A rational local energy for a quadratic-plus-quartic potential in three dimensions

(a) A particle in three dimensions has H = −∇² + V with V = 2r⁴ − 9r² (ħ²/2m = 1). E₀ is its lowest energy. Bound E₀ by Barta's inequality, with a polynomial factor in the positive function, and by a trial state.
(b) As in (a), with V = 4r⁴ − 9r².
(c) As in (a), with V = 9r⁴ − 9r².

Bounds are rounded outwards (lower ones down, upper ones up). Gaps and percentages come from the rounded numbers as printed.

(a) The ground state has no node, so work among radial states. Here ∇²ψ = ψ″ + 2ψ′/r, with weight r².

If ψ > 0 and U = Hψ/ψ, the energy of any gψ is ∫ψ²(g′² + Ug²) with the same weight, so E₀ ≥ inf U.

Take ψ = φ = e^(−r²/2). Then
  ψ′/φ = −r
  ∇²ψ/φ = r² − 3
  U = 2r⁴ − 10r² + 3
  U + 19/2 = 2r⁴ − 10r² + 25/2 = 2(r² − 5/2)² ≥ 0
so E₀ ≥ −19/2 = −9.5.

Take ψ = (1 + 2r²)φ with φ = e^(−3r²/4). Then
  ψ′/φ = 5r/2 − 3r³
  ∇²ψ/φ = 9r⁴/2 − 75r²/4 + 15/2
  U = (4r⁶ − 41r⁴/2 + 39r²/4 − 15/2)/(1 + 2r²)
  (2r² + 1)(U + 49/6) = 4r⁶ − 41r⁴/2 + 313r²/12 + 2/3 = 4r²(r² − 31/12)² + (1/6)(r² − 2)² + r²/18 ≥ 0
so E₀ ≥ −49/6 > −8.17.

Take ψ = (1 + r²/2 + 3r⁴/2)φ with φ = e^(−r²). Then
  ψ′/φ = −3r⁵ + 5r³ − r
  ∇²ψ/φ = 6r⁶ − 31r⁴ + 27r² − 3
  U = (3r⁸ − 37r⁶/2 + 57r⁴/2 − 36r² + 3)/(1 + r²/2 + 3r⁴/2)
  (3r⁴ + r² + 2)(U + 7) = 6r⁸ − 37r⁶ + 78r⁴ − 65r² + 20 = 6(r⁴ − 37r²/12 + 13/8)² + (35/24)(r² − 117/70)² + 23/280 ≥ 0
so E₀ ≥ −7.

Upper bound. The mean energy of any trial state is at least E₀. Take ψ = φ = r³ e^(−r²), so that ψ′/φ = 3/r − 2r. Averaging over the normalized φ², ⟨rⁿ⁺²⟩/⟨rⁿ⟩ = (n + 9)/4, so ⟨1/r²⟩ = 4/7, ⟨r²⟩ = 9/4 and ⟨r⁴⟩ = 99/16. Then
  kinetic = ⟨4r² − 12 + 9/r²⟩ = 9 − 12 + 36/7 = 15/7
  potential = ⟨2r⁴ − 9r²⟩ = 99/8 − 81/4 = −63/8
and E₀ ≤ 15/7 − 63/8 = −321/56 < −5.73.

So −7.00 ≤ E₀ ≤ −5.73, a gap of 32% of the zero-point energy (4.03). Numerically (uncertified) E₀ ≈ −6.100. On the same scale the lower bounds −9.50, −8.17 and −7.00 miss it by 84%, 51% and 22%, and the upper by 9.2%.

(b) Take ψ = φ = e^(−r²/2). Then
  ψ′/φ = −r
  ∇²ψ/φ = r² − 3
  U = 4r⁴ − 10r² + 3
  U + 13/4 = 4r⁴ − 10r² + 25/4 = 4(r² − 5/4)² ≥ 0
so E₀ ≥ −13/4 = −3.25.

Take ψ = (1 + 4r²/3)φ with φ = e^(−r²). Then
  ψ′/φ = 2r/3 − 8r³/3
  ∇²ψ/φ = 16r⁴/3 − 44r²/3 + 2
  U = (16r⁶/3 − 40r⁴/3 + 17r²/3 − 2)/(1 + 4r²/3)
  (4r² + 3)(U + 2) = 16r⁶ − 40r⁴ + 25r² = 16r²(r² − 5/4)² ≥ 0
so E₀ ≥ −2.

Take ψ = (1 + 6r²/5 + 8r⁴/5)φ with φ = e^(−17r²/10). Then
  ψ′/φ = −136r⁵/25 + 58r³/25 − r
  ∇²ψ/φ = 2312r⁶/125 − 5746r⁴/125 + 15r² − 3
  U = (32r⁸/5 − 3512r⁶/125 + 4896r⁴/125 − 24r² + 3)/(1 + 6r²/5 + 8r⁴/5)
  (8r⁴ + 6r² + 5)(U + 61/50) = 32r⁸ − 3512r⁶/25 + 1028r⁴/5 − 2817r²/25 + 211/10 = 32(r⁴ − 439r²/200 + 4/5)² + (279/1250)(r² − 185/279)² + 728/1395 ≥ 0
so E₀ ≥ −61/50 = −1.22.

Upper bound. The state ψ = e^(−ar²/2) has ⟨rⁿ⁺²⟩/⟨rⁿ⟩ = (n + 3)/(2a), and kinetic energy 3a/2. So ⟨H⟩ = 3a/2 + 15/a² − 27/(2a), which has a minimum near a = 1.69, and a = 2 gives E₀ ≤ 3 + 15/4 − 27/4 = 0.

A more flexible state does better. Take ψ = (1 + 8r²/3)φ with φ = e^(−4r²/3), so that ψ′/φ = 8r/3 − 64r³/9. Averaging over the normalized φ², ⟨rⁿ⁺²⟩/⟨rⁿ⟩ = 3(n + 3)/16, so ⟨r²⟩ = 9/16, ⟨r⁴⟩ = 135/256, ⟨r⁶⟩ = 2835/4096 and ⟨r⁸⟩ = 76545/65536. Then
  norm = ⟨64r⁴/9 + 16r²/3 + 1⟩ = 15/4 + 3 + 1 = 31/4
  kinetic = ⟨4096r⁶/81 − 1024r⁴/27 + 64r²/9⟩ = 35 − 20 + 4 = 19
  potential = ⟨256r⁸/9 − 128r⁶/3 − 44r⁴ − 9r²⟩ = 8505/256 − 945/32 − 1485/64 − 81/16 = −6291/256
and E₀ ≤ (19 − 6291/256)/(31/4) = −1427/1984 < −0.71.

So −1.22 ≤ E₀ ≤ −0.71, a gap of 12% of the zero-point energy (4.25). Numerically (uncertified) E₀ ≈ −0.810. On the same scale the lower bounds −3.25, −2.00 and −1.22 miss it by 57%, 28% and 9.6%, and the upper bounds 0.00 and −0.71 by 19% and 2.4%.

(c) Take ψ = φ = e^(−r²). Then
  ψ′/φ = −2r
  ∇²ψ/φ = 4r² − 6
  U = 9r⁴ − 13r² + 6
  U − 5/4 = 9r⁴ − 13r² + 19/4 = 9(r² − 13/18)² + 1/18 ≥ 0
so E₀ ≥ 5/4 = 1.25.

Take ψ = (1 + 4r²/3)φ with φ = e^(−11r²/6). Then
  ψ′/φ = −44r³/9 − r
  ∇²ψ/φ = 484r⁴/27 − 187r²/9 − 3
  U = (12r⁶ − 565r⁴/27 + 106r²/9 + 3)/(1 + 4r²/3)
  (4r² + 3)(U − 184/75) = 36r⁶ − 565r⁴/9 + 638r²/25 + 41/25 = (r² − 9/10)²(36r² + 91/45) + 1/500 ≥ 0
so E₀ ≥ 184/75 > 2.453.

Take ψ = (1 + 9r²/5 + 7r⁴/5)φ with φ = e^(−12r²/5). Then
  ψ′/φ = −168r⁵/25 − 76r³/25 − 6r/5
  ∇²ψ/φ = 4032r⁶/125 − 4056r⁴/125 − 236r²/25 − 18/5
  U = (63r⁸/5 − 3582r⁶/125 + 3156r⁴/125 + 11r²/25 + 18/5)/(1 + 9r²/5 + 7r⁴/5)
  (7r⁴ + 9r² + 5)(U − 78/25) = 63r⁸ − 3582r⁶/25 + 522r⁴/5 − 647r²/25 + 12/5 = 63(r⁴ − 199r²/175 + 1/6)² + (20/13)(r² − 13/20)² + 22558r⁴/56875 ≥ 0
so E₀ ≥ 78/25 = 3.12.

Upper bound. The state ψ = e^(−ar²/2) has ⟨rⁿ⁺²⟩/⟨rⁿ⟩ = (n + 3)/(2a), and kinetic energy 3a/2. So ⟨H⟩ = 3a/2 + 135/(4a²) − 27/(2a), which has a minimum near a = 2.73, and a = 3 gives E₀ ≤ 9/2 + 15/4 − 9/2 = 15/4 = 3.75.

A more flexible state does better. Take ψ = (1 + 5r²/3)φ with φ = e^(−2r²), so that ψ′/φ = −20r³/3 − 2r/3. Averaging over the normalized φ², ⟨rⁿ⁺²⟩/⟨rⁿ⟩ = (n + 3)/8, so ⟨r²⟩ = 3/8, ⟨r⁴⟩ = 15/64, ⟨r⁶⟩ = 105/512 and ⟨r⁸⟩ = 945/4096. Then
  norm = ⟨25r⁴/9 + 10r²/3 + 1⟩ = 125/192 + 5/4 + 1 = 557/192
  kinetic = ⟨400r⁶/9 + 80r⁴/9 + 4r²/9⟩ = 875/96 + 25/12 + 1/6 = 1091/96
  potential = ⟨25r⁸ + 5r⁶ − 21r⁴ − 9r²⟩ = 23625/4096 + 525/512 − 315/64 − 27/8 = −6159/4096
and E₀ ≤ (1091/96 − 6159/4096)/(557/192) < 3.400.

So 3.120 ≤ E₀ ≤ 3.400, a gap of 5.0% of the zero-point energy (5.61). Numerically (uncertified) E₀ ≈ 3.3590. On the same scale the lower bounds 1.250, 2.453 and 3.120 miss it by 38%, 16% and 4.3%, and the upper bounds 3.750 and 3.400 by 7.0% and 0.73%.